Bounds from concavity in the Kondo–Heisenberg model on the stub chain at n = 2/3

Spin-½ electrons move on an infinite one-dimensional lattice with sites A, B and C in each cell. Each site i also has a localized spin ½, labelled i′. Each cell's bonds, with the far end's cell offset in brackets, are of two types:
  α (backbone): A–B, B–A(1)
  β (stubs): A–C
Coordination numbers are 3 for A, 2 for B, and 1 for C.

  H = Σ_bonds [−t T_ij + J′ S_i′·S_j′] + Σ_sites J_K S_i·S_i′,

with T_ij = Σ_σ (c†_iσ c_jσ + h.c.), n_i = n_i↑ + n_i↓ and S_i the spin at i. Here t = 1, J′ = 2 and J_K = 0.5. There are n = 2/3 electrons per site, or 2 per cell, and e is the ground-state energy per site. What do energy bounds at other values of J_K prove about w = ⟨∂H/∂J_K⟩ per site, in any ground state at J_K = 0.5?

Bounds on e and w are rounded outwards (lower ones down, upper ones up). Gaps come from the printed numbers.

Here w = (1/3)⟨S_i·S_i′ on A⟩ + (1/3)⟨S_i·S_i′ on B⟩ + (1/3)⟨S_i·S_i′ on C⟩, averaged over equivalent terms. The ground state at J_K = 0.5 is a trial state at any other J_K, so e(J_K) ≤ e(0.5) + (J_K − 0.5)w. A lower bound at a larger J_K therefore limits w from below, and one at a smaller J_K from above.

Lower bounds come from Anderson's argument. In a symmetry-averaged state equivalent terms have equal means, so one cell of H − μ Σ n_i has the same mean as any cluster operator h with the same total coefficient for each type of term. That mean is at least the lowest level of h over all particle numbers. The coefficients are optimized on the sites A0 B0 C0, and then on A0 B0 A1 B1 C1, there with T_ij and S_i·S_j allowed on further pairs, in 4 s a point. Sites are named by position, so B1 is site B of cell 1. Upper bounds are from matrix-product states of bond dimension up to 56. The gap between the two is given relative to the energy that the upper bound gains over uncorrelated sites, filled at random so as to minimize just the on-site terms.

At J_K = 0.5, with sites numbered from 1 as listed, the coefficients on three sites, at μ = −0.31, round to
  h = −2 T_12 − T_13 + 0.5 S_1·S_1′ + 0.5 S_2·S_2′ + 0.5 S_3·S_3′ + 4 S_1′·S_2′ + 2 S_1′·S_3′ + 0.31 n_1 + 0.31 n_2 + 0.31 n_3.
With 0, 1, 2, … electrons the lowest levels are about −3.23, −5.21, −7.098, −7.091, −6.48, −3.97, −1.37. The proved minimum gives e ≥ [−7.0978 − 0.31 × 2]/3 ≥ −2.573.

At J_K = 1, the coefficients on three sites, at μ = −0.615, round to
  h = −2 T_12 − T_13 + S_1·S_1′ + S_2·S_2′ + S_3·S_3′ + 4 S_1′·S_2′ + 2 S_1′·S_3′ + 0.615 n_1 + 0.615 n_2 + 0.615 n_3.
The levels are about −3.23, −4.98, −6.532, −6.531, −5.30, −2.52, 0.46. The proved minimum gives e ≥ [−6.5321 − 0.615 × 2]/3 ≥ −2.588.

The table's other lower bounds, including all those on 5 sites, come from separate certificates that are not shown. Unless stated otherwise, what follows uses the better lower bound in each row.
J_K | lower bound, 3 sites | lower bound, 5 sites | upper bound | uncorrelated sites | gap
0 | −2.569 | −1.989 | – | – | –
0.125 | −2.569 | −1.990 | – | – | –
0.25 | −2.570 | −1.992 | −1.919 | −0.125 | 4.1%
0.375 | −2.571 | −1.995 | – | – | –
0.5 | −2.573 | −2.000 | −1.924 | −0.250 | 4.5%
0.75 | −2.579 | −2.011 | – | – | –
1 | −2.588 | −2.027 | −1.946 | −0.500 | 5.6%
1.5 | −2.615 | −2.074 | – | – | –
2 | −2.657 | −2.150 | – | – | –

The chords from J_K = 0.5 are:
  to 0: w ≤ (−1.924 + 1.989)/0.5 ≤ 0.130
  to 0.125: w ≤ (−1.924 + 1.990)/0.375 ≤ 0.176
  to 0.25: w ≤ (−1.924 + 1.992)/0.25 ≤ 0.272
  to 0.375: w ≤ (−1.924 + 1.995)/0.125 ≤ 0.568
  to 0.75: w ≥ (−2.011 + 1.924)/0.25 ≥ −0.348
  to 1: w ≥ (−2.027 + 1.924)/0.5 ≥ −0.206
  to 1.5: w ≥ (−2.074 + 1.924) ≥ −0.150
  to 2: w ≥ (−2.150 + 1.924)/1.5 ≥ −0.151
So −0.150 ≤ w ≤ 0.130, from J_K = 1.5 and 0. The trial state has −0.028 (uncertified). With three sites the range is −0.489 to 1.290. The short chord to 0.75 is not the best, and over so small a step the gap 0.076 amounts to 0.30 in w.

At J_K = 0.25 the best chords go to 1.5 and 0: w ≥ (−2.074 + 1.919)/1.25 ≥ −0.124 and w ≤ (−1.919 + 1.989)/0.25 ≤ 0.280, against −0.013 in the trial state.
At J_K = 1 the best chords go to 2 and 0: w ≥ (−2.150 + 1.946) ≥ −0.204 and w ≤ (−1.946 + 1.989) ≤ 0.043, against −0.062 in the trial state.
These two ranges overlap, so they do not prove that w changes at all. Concavity also fills in the table: e(0.625) is at least the average of −2.000 and −2.011, so at least −2.006, and at most −1.924 + 0.125 × (0.130) ≤ −1.907.